Density-matrix bounds for HNCHCHO as it twists about C1–N, (8e, 7o)

The model geometry is planar Cs, with these bond lengths in Å: C1–N 1.26; C1–C2 1.49; C2–O 1.20; N–H1 1.02; C1–H2 1.09; C2–H3 1.11. Angles: N–C1–C2 126°, O–C2–C1 125°, H2–C1–C2 116°, H3–C2–C1 113°, H1–N–C1 115°. Dihedrals: N–C1–C2–O 180°, H1–N–C1–C2 0°. From there the two halves turn rigidly about C1–N, until the dihedral H1–N–C1–C2 is θ = 0°, 30°, 60°, 90°, 120°, 150° and 180°. At each point H is the Coulomb Hamiltonian of 8 electrons in the 7 natural orbitals of a singlet CASSCF/cc-pVDZ solution, with 11 inner orbitals kept full. This finite model is defined by its integrals in double precision, and its lower bounds say nothing about the continuum.

Orbitals at 0° (main atomic weights):
1: nonbonding; O 2s 39%, O 2p 32%
2: σ(C1–N); N 2p 53%, C1 2p 31%
3: π(C–N, C–C, C–O); C1 2p 32%, N 2p 28%, C2 2p 22%
4: π(C1–N, C2–O); O 2p 43%, N 2p 26%, C2 2p 17%
5: π*(C1–N, C2–O); C2 2p 32%, O 2p 27%, N 2p 25%
6: π*(C–N, C–C, C–O); C1 2p 38%, C2 2p 27%, N 2p 21%
7: σ*(C1–N); C1 2p 28%, N 2p 26%, C1 2s 24%

E(θ) is H's lowest singlet eigenvalue, in millihartree (mEh) from −206.770 hartree. The correlation energy will mean its depth below the restricted Hartree–Fock solution of H that is reached from Φ, the closed-shell determinant of these orbitals with most weight in that state. How do the lower bounds hold up along this path, and do MP2 or coupled cluster fall below them?

Energy bounds are rounded outwards (lower ones down, upper ones up), and MP2, CCSD and CCSD(T) energies towards E. The bounds' gaps, and the percentages that follow, come from the printed numbers.

⟨H⟩ is linear in the one- and two-electron density matrices (the moments), so its minimum under conditions that every state obeys is a lower bound, here certified in interval arithmetic. The minimizing moments are called the optimum. With annihilators a, occupations n = a†a and their total N, ⟨B†B⟩ ≥ 0 for any linear combination B of monomials aa (D), a†a† (Q) or a†a (G). For aaa (T1) or a†aa (T2), the three-electron terms cancel in ⟨B†B + BB†⟩ ≥ 0. The moments are spin-invariant, and obey the sum rules ⟨X(N − 8)⟩ = ⟨XS_z⟩ = 0 for X = 1 or a†a.

Full CI gives the trial state Ψ, which is numerically exact, so the gaps below are the lower bounds' own slack.
θ | natural occupations | weight of Φ | correlation energy | E ≤
0° | 2.00 1.98 1.94 1.91 0.10 0.06 0.02 | 0.92 | 103 | −102.546
30° | 2.00 1.98 1.93 1.91 0.10 0.06 0.02 | 0.91 | 104 | −88.321
60° | 2.00 1.98 1.93 1.90 0.11 0.06 0.02 | 0.91 | 106 | −50.259
90° | 2.00 1.98 1.93 1.90 0.11 0.06 0.02 | 0.91 | 103 | −13.998
120° | 2.00 1.98 1.93 1.90 0.11 0.06 0.02 | 0.91 | 106 | −50.503
150° | 2.00 1.98 1.93 1.91 0.10 0.06 0.02 | 0.91 | 103 | −87.690
180° | 2.00 1.98 1.94 1.91 0.10 0.06 0.02 | 0.92 | 102 | −101.324

Lower bounds, with each gap as a share of the correlation energy:
θ | DQ | DQG | DQG+T1 | DQG+T1+T2
0° | −256.3 (149%) | −105.99 (3.3%) | −103.623 (1.0%) | −102.636 (0.087%)
30° | −241.6 (147%) | −91.88 (3.4%) | −89.408 (1.0%) | −88.411 (0.087%)
60° | −201.9 (143%) | −54.14 (3.7%) | −51.376 (1.1%) | −50.349 (0.085%)
90° | −156.7 (139%) | −17.49 (3.4%) | −14.937 (0.91%) | −14.062 (0.062%)
120° | −200.4 (141%) | −54.18 (3.5%) | −51.519 (0.96%) | −50.582 (0.075%)
150° | −238.5 (146%) | −91.01 (3.2%) | −88.674 (0.96%) | −87.769 (0.077%)
180° | −252.1 (148%) | −104.50 (3.1%) | −102.289 (0.95%) | −101.402 (0.076%)
mean seconds | 0.2 | 0.3 | 0.6 | 5.1

Next is the DQG optimum, uncertified. An eigenvalue is the least value of a condition's mean square over B with coefficients of norm 1 (– if above −10⁻⁵).
θ | DQG gap | largest difference from Ψ's occupations | T1 eigenvalue | T2 eigenvalue | gap closed by T1
0° | 3.444 | 0.0076 | −0.0032 | −0.0049 | 69%
30° | 3.559 | 0.0084 | −0.0034 | −0.0051 | 69%
60° | 3.881 | 0.010 | −0.0041 | −0.0058 | 71%
90° | 3.492 | 0.0094 | −0.0042 | −0.0065 | 73%
120° | 3.677 | 0.011 | −0.0041 | −0.0057 | 72%
150° | 3.32 | 0.0084 | −0.0034 | −0.0048 | 70%
180° | 3.176 | 0.0075 | −0.0032 | −0.0046 | 70%

At 0°, Ψ has the leading weights |2222000⟩ 0.915, |2211110⟩ 0.027, |2220200⟩ 0.022 (digits are occupations of that point's natural orbitals, in order). The DQG optimum violates T1, for example on orbitals 2 [σ(C1–N)], 4 [π(C1–N, C2–O)] and 7 [σ*(C1–N)]. Take B₁ = a₇↓a₄↑a₂↑ and B₂ = a₇↑a₄↓a₂↑ (braces are anticommutators).
rounded mean of | Ψ | DQG
{B₁†, B₁} = n₂↑n₄↑n₇↓ + (1−n₂↑)(1−n₄↑)(1−n₇↓) = 1 − n₂↑ − n₄↑ − n₇↓ + n₂↑n₄↑ + n₂↑n₇↓ + n₄↑n₇↓ | 0.0038 | 0.0021
{B₂†, B₂} = n₂↑n₄↓n₇↑ + (1−n₂↑)(1−n₄↓)(1−n₇↑) | 0.0008 | −0.0002
{B₁†, B₂} = [n₂↑ + (1−n₂↑)]a†₄↑a†₇↓a₇↑a₄↓ = a†₄↑a†₇↓a₇↑a₄↓ | 0.0006 | 0.0015
The last column's −0.0002 for B₂ is already impossible, and the cross term makes it worse. For B = B₁ − 2B₂, ⟨B†B + BB†⟩ = 0.0021 − 4×0.0002 − 4×0.0015 = −0.0047, against 0.0046 in Ψ. Alone, this 2×2 block gains next to nothing.

That optimum also violates T2, for example on orbitals 2 [σ(C1–N)], 5 [π*(C1–N, C2–O)] and 7 [σ*(C1–N)]. For B = a†₅↓a₇↑a₂↑, {B†, B} = n₂↑(1−n₅↓)n₇↑ + (1−n₂↑)n₅↓(1−n₇↑) = n₅↓ − n₂↑n₅↓ + n₂↑n₇↑ − n₅↓n₇↑ has the mean 0.0005 in Ψ, but −0.0006 in that optimum. Alone, this inequality gains next to nothing.

At 60°, where the DQG gap is largest in mEh, Ψ has the leading weights |2222000⟩ 0.907, |2211110⟩ 0.030, |2220200⟩ 0.025. The DQG optimum violates T1, for example on orbitals 2 [σ(C1–N)], 4 [π(C1–N, C2–O)] and 7 [σ*(C1–N)]. Take B₁ = a₇↓a₄↑a₂↑ and B₂ = a₇↑a₄↓a₂↑.
rounded mean of | Ψ | DQG
{B₁†, B₁} = n₂↑n₄↑n₇↓ + (1−n₂↑)(1−n₄↑)(1−n₇↓) = 1 − n₂↑ − n₄↑ − n₇↓ + n₂↑n₄↑ + n₂↑n₇↓ + n₄↑n₇↓ | 0.0030 | 0.0011
{B₂†, B₂} = n₂↑n₄↓n₇↑ + (1−n₂↑)(1−n₄↓)(1−n₇↑) | 0.0009 | −0.0002
{B₁†, B₂} = [n₂↑ + (1−n₂↑)]a†₄↑a†₇↓a₇↑a₄↓ = a†₄↑a†₇↓a₇↑a₄↓ | 0.0010 | 0.0017
The last column's −0.0002 for B₂ is already impossible, and the cross term makes it worse. For B = B₁ − B₂, ⟨B†B + BB†⟩ = 0.0011 − 0.0002 − 2×0.0017 = −0.0025, against 0.0019 in Ψ. Alone, this 2×2 block gives E ≥ −54.12, closing 0.5% of the gap.

That optimum also violates T2, for example on orbitals 2 [σ(C1–N)], 5 [mixed] and 7 [σ*(C1–N)]. For B = a†₅↓a₇↑a₂↑, {B†, B} = n₂↑(1−n₅↓)n₇↑ + (1−n₂↑)n₅↓(1−n₇↑) = n₅↓ − n₂↑n₅↓ + n₂↑n₇↑ − n₅↓n₇↑ has the mean 0.0005 in Ψ, but −0.0011 in that optimum. Alone, this inequality gives E ≥ −54.12, closing 0.5% of the gap.

At 90°, Ψ has the leading weights |2222000⟩ 0.909, |2211110⟩ 0.033, |2220200⟩ 0.023. The DQG optimum violates T1, for example on orbitals 2 [σ(C1–N)], 4 [π(C1–N, C2–O)] and 7 [σ*(C1–N)]. For B = a₇↑a₄↑a₂↑, {B†, B} = n₂↑n₄↑n₇↑ + (1−n₂↑)(1−n₄↑)(1−n₇↑) = 1 − n₂↑ − n₄↑ − n₇↑ + n₂↑n₄↑ + n₂↑n₇↑ + n₄↑n₇↑ has the mean 0.0002 in Ψ, but −0.0012 in that optimum. Alone, this inequality, the better of two tried, gives E ≥ −17.45, closing 1.1% of the gap.

MP2, CCSD (iterated from the CISD amplitudes) and CCSD(T) are floating-point values for the same H, on the restricted Hartree–Fock solution that Φ relaxes to.
θ | HOMO–LUMO gap (hartree) | MP2 | CCSD | CCSD(T)
0° | 0.62 | −72.5 | −102.11 | −102.30
30° | 0.61 | −57.7 | −87.87 | −88.06
60° | 0.58 | −18.1 | −49.71 | −49.97
90° | 0.59 | 17.6 | −13.32 | −13.73
120° | 0.58 | −18.4 | −49.97 | −50.22
150° | 0.61 | −57.1 | −87.25 | −87.44
180° | 0.62 | −71.4 | −100.91 | −101.08
All the values shown lie above the upper bounds, and so above E.

One point's lower bound and another's upper bound enclose E(90°) − E(0°), which the trial energies put at 88.548.
conditions | at least | at most | width over that
DQG | −17.49 − (−102.546) = 85.056 | −13.998 − (−105.99) = 91.992 | 7.8%
DQG+T1 | −14.937 − (−102.546) = 87.609 | −13.998 − (−103.623) = 89.625 | 2.3%
DQG+T1+T2 | −14.062 − (−102.546) = 88.484 | −13.998 − (−102.636) = 88.638 | 0.17%
DQG+T1 proves that 0° is the lowest of these points in this orbital space, whereas DQG cannot rule out 180°.